Does a stack of three dielectric layers reflect at every angle up to 60°?

An infinite stack of period 1 has thicknesses d = 0.6, 0.2 and 0.2 and permittivities ε = 20, 4 and 2.5. Let ν be the period over the vacuum wavelength, and λ = (2πν)². Light that has angle θ in vacuum obeys −(p u′)′ = λ w u, with p = 1 and w = ε − sin²θ for TE waves, or p = 1/ε and w = 1 − sin²θ/ε for TM waves. The first gap runs from ν₁ to ν₂. Is any frequency in it for both polarizations and all θ ≤ 60°?

Bounds are rounded outwards (lower ones down, upper ones up). Percentages come from the printed numbers.

As θ grows w falls, so by min–max every edge rises, and only ν₂ at 0° and ν₁ at 60° matter. At 0° the two polarizations have the same bands, so start there with TE. The edges are the two lowest antiperiodic eigenvalues λⱼ = 1/xⱼ, and by Hadamard's theorem the period's transfer matrix has (2 + tr T)/4 = Π(1 − λxⱼ). A layer with r = d/p, m = wd and φ² = λrm multiplies (u, pu′) by [[cos φ, r sin φ/φ], [−λm sin φ/φ, cos φ]]. The running product T is a power series with exact rational coefficients, shown here cut short and rounded:

through layer | r | m | T₁₁ | T₁₂ | T₂₁ | T₂₂
1 | 0.6 | 12 | 1 − 3.6λ + 2.16λ² | 0.6 − 0.72λ | −12λ + 14.4λ² | 1 − 3.6λ + 2.16λ²
2 | 0.2 | 0.8 | 1 − 6.08λ + 5.3931λ² | 0.8 − 1.4933λ | −12.8λ + 18.261λ² | 1 − 4.16λ + 3.0379λ²
3 | 0.2 | 0.5 | 1 − 8.69λ + 9.3924λ² | 1 − 2.3687λ | −13.3λ + 21.950λ² | 1 − 4.61λ + 3.9996λ²

The full, unrounded product has
(2 + tr T)/4 ≈ 1 − 3.325 λ + 3.348008 λ² − 1.310375 λ³ + 0.2721564 λ⁴ − 0.03505214 λ⁵ + …

The xⱼ are the Green's operator's eigenvalues, all positive, and Newton's identities give its traces sₙ = Σ xⱼⁿ:
s₁ = Σr Σm/4 = 1×13.3/4 = 3.325
s₂ ≈ 3.325 s₁ − 3.348008 × 2 ≈ 4.359609
s₃ ≈ 3.325 s₂ − 3.348008 s₁ + 1.310375 × 3 ≈ 7.294698
s₄ ≈ 3.325 s₃ − 3.348008 s₂ + 1.310375 s₁ − 0.2721564 × 4 ≈ 12.92724
s₅ ≈ 3.325 s₄ − 3.348008 s₃ + 1.310375 s₂ − 0.2721564 s₁ + 0.03505214 × 5 ≈ 23.54343

Since x₁ ≤ s₁, ν₁ ≥ 0.0872 (Lyapunov, Krein). The ratio sₙ/sₙ₋₁ bounds x₁ from below, being a weighted mean of the xⱼ. Likewise the roots of (s₃ − xs₂)(s₅ − xs₄) = (s₄ − xs₃)² are Ritz values, and bound x₁ and x₂ from below. From these s₂ to s₅, x² − 2.65170x + 1.47171 ≈ 0, so x₁ ≥ 1.8607 and x₂ ≥ 0.790. Each leaves less of s₅ for the other: x₁⁵ + x₂⁵ ≤ s₅, with x₂ ≤ x₁, gives x₁ ≤ 1.8760 and x₂ ≤ 1.05. The exact traces confirm all four. Without rounding, in terms of ν = 1/(2π√x), and ending at other traces, against a true gap of about 0.051086 (uncertified, from the roots of 2 + tr T):

last trace | ν₁ | ν₂ | share of the gap proved
1 | ≥ 0.0872 | ≥ 0.123 | none
2 | [0.110, 0.139] | ≥ 0.130 | none
3 | [0.1142, 0.1231] | ≥ 0.135 | 23.3%
4 | [0.1155, 0.1188] | [0.141, 0.276] | 43.5%
5 | [0.11620, 0.11668] | [0.155, 0.179] | 75.0%
6 | [0.116334, 0.116374] | [0.1648, 0.1691] | 94.8%
7 | [0.1163469, 0.1163499] | [0.16699, 0.16767] | 99.1%
8 | [0.1163478, 0.1163482] | [0.16736, 0.16748] | 99.9%
9 | [0.1163479, 0.1163480] | [0.167422, 0.167440] | 99.98%

For TM at 60°:

through layer | r | m | T₁₁ | T₁₂ | T₂₁ | T₂₂
1 | 12 | 0.5775 | 1 − 3.465λ + 2.0010λ² | 12 − 13.86λ | −0.5775λ + 0.66701λ² | 1 − 3.465λ + 2.0010λ²
2 | 0.8 | 0.1625 | 1 − 3.992λ + 2.7706λ² | 12.8 − 17.429λ | −0.74λ + 1.2711λ² | 1 − 5.48λ + 4.5215λ²
3 | 0.5 | 0.14 | 1 − 4.397λ + 3.5504λ² | 13.3 − 20.623λ | −0.88λ + 1.8575λ² | 1 − 7.307λ + 7.1745λ²

The full, unrounded product has
(2 + tr T)/4 ≈ 1 − 2.926 λ + 2.68122 λ² − 0.961741 λ³ + 0.183330 λ⁴ − 0.0216771 λ⁵ + …

s₁ = Σr Σm/4 = 13.3×0.88/4 = 2.926
s₂ ≈ 2.926 s₁ − 2.68122 × 2 ≈ 3.19904
s₃ ≈ 2.926 s₂ − 2.68122 s₁ + 0.961741 × 3 ≈ 4.40036
s₄ ≈ 2.926 s₃ − 2.68122 s₂ + 0.961741 s₁ − 0.183330 × 4 ≈ 6.37886
s₅ ≈ 2.926 s₄ − 2.68122 s₃ + 0.961741 s₂ − 0.183330 s₁ + 0.0216771 × 5 ≈ 9.51482

From these s₂ to s₅, x² − 2.2712x + 1.1301 ≈ 0, so x₁ ≥ 1.5349 and x₂ ≥ 0.736. Then x₁ ≤ 1.5621 and x₂ ≤ 1.000. The exact traces confirm all four. Without rounding, in terms of ν = 1/(2π√x), and ending at other traces, against a true gap of about 0.043116:

last trace | ν₁ | ν₂ | share of the gap proved
1 | ≥ 0.0930 | ≥ 0.131 | none
2 | [0.119, 0.153] | ≥ 0.141 | none
3 | [0.124, 0.136] | ≥ 0.144 | 18.6%
4 | [0.1262, 0.1314] | [0.148, 0.307] | 38.5%
5 | [0.1273, 0.1285] | [0.159, 0.186] | 70.7%
6 | [0.12768, 0.12780] | [0.1681, 0.1728] | 93.5%
7 | [0.1277249, 0.1277342] | [0.17040, 0.17112] | 99.0%
8 | [0.1277281, 0.1277289] | [0.17077, 0.17089] | 99.8%
9 | [0.1277283, 0.1277285] | [0.170834, 0.170851] | 99.98%

So ν₁ at 60° lies in [0.1277283, 0.1277285] for TM, and nine traces likewise put it in [0.11877, 0.11878] for TE, against [0.167422, 0.167440] for ν₂ at 0°. Hence 0.1277285 < ν < 0.167422 is in the gap throughout, which is 78% of the gap proved at 0°.